Bazley's bounds for two anyons with statistics parameter 1/2 in a trap, with van der Waals repulsion

Two anyons in a plane gain the phase exp(iπα), α = 1/2, on exchange, and their wavefunction vanishes at contact. They have H = ½(p₁² + p₂² + r₁² + r₂²) + V in oscillator units, with V = 200/r⁶ at distance r. E is the lowest level with relative angular momentum −2 + α and an unexcited centre of mass.

Bounds are rounded outwards (lower ones down, upper ones up). Gaps come from the printed numbers.

Write the state as f(r) times the free r^(3/2) exp(−r²/4). On f, H = 7/2 + K + V, and means ⟨…⟩ have the weight r⁴ exp(−r²/2). Here Krᵏ = k rᵏ − k(k + 3) rᵏ⁻², so Kr² = −10 + 2r². ⟨Krᵏ⟩ = 0 gives ⟨r²⟩ = 5, ⟨r⁴⟩ = 35, ⟨r⁶⟩ = 315, ⟨r⁸⟩ = 3465 and ⟨r¹⁰⟩ = 45045.

K has eigenfunctions f₀ = 1 and f₁ = 1 − (1/5)r², at 0 and 2, and ⟨f₁²⟩ = ⟨1 − (2/5)r² + (1/25)r⁴⟩ = 1 − 2 + 7/5 = 2/5. If P projects on the first n, Schwarz's inequality gives Bazley's V ≥ P(PV⁻¹P)⁻¹P. K plus this smaller operator is an n × n matrix with all other levels untouched, so its levels are lower bounds. V⁻¹ = r⁶/200 needs
⟨f₀|r⁶|f₀⟩ = ⟨r⁶⟩ = 315
⟨f₀|r⁶|f₁⟩ = ⟨r⁶ − (1/5)r⁸⟩ = 315 − 693 = −378
⟨f₁|r⁶|f₁⟩ = ⟨r⁶ − (2/5)r⁸ + (1/25)r¹⁰⟩ = 315 − 1386 + 9009/5 = 3654/5.
Normalized, V⁻¹ ≈ [[1.575, −2.988], [−2.988, 9.135]], which is inverted before rounding.
n = 1 gives the level 200/315 ≈ 0.635 < 2, so E − 7/2 ≥ 0.634.
For n = 2, inverting and adding K gives [[1.674, 0.548], [0.548, 2.289]], with lowest eigenvalue 1.9815 − √(0.3075² + 0.548²) ≈ 1.353 < 4, so E − 7/2 ≥ 1.353.

Against the weight's r⁴, ⟨r⁻⁶⟩ diverges, so first-order theory gives no upper bound. Here are the bounds on E − 7/2, with gaps relative to V's shift of this level, about 1.50.
n | lower | below the final upper bound
1 | 0.634 | 58%
2 | 1.353 | 10%
4 | 1.460 | 2.9%
8 | 1.487 | 1.1%
16 | 1.50262 | 0.044%
32 | 1.503253 | 0.0022%
Inner projections and Rayleigh–Ritz on 24 powers of r, odd ones included and the trial ones starting at r (0.20 s), give 1.5032824 ≤ E − 7/2 ≤ 1.5032855. Altogether 5.0032824 ≤ E ≤ 5.0032855.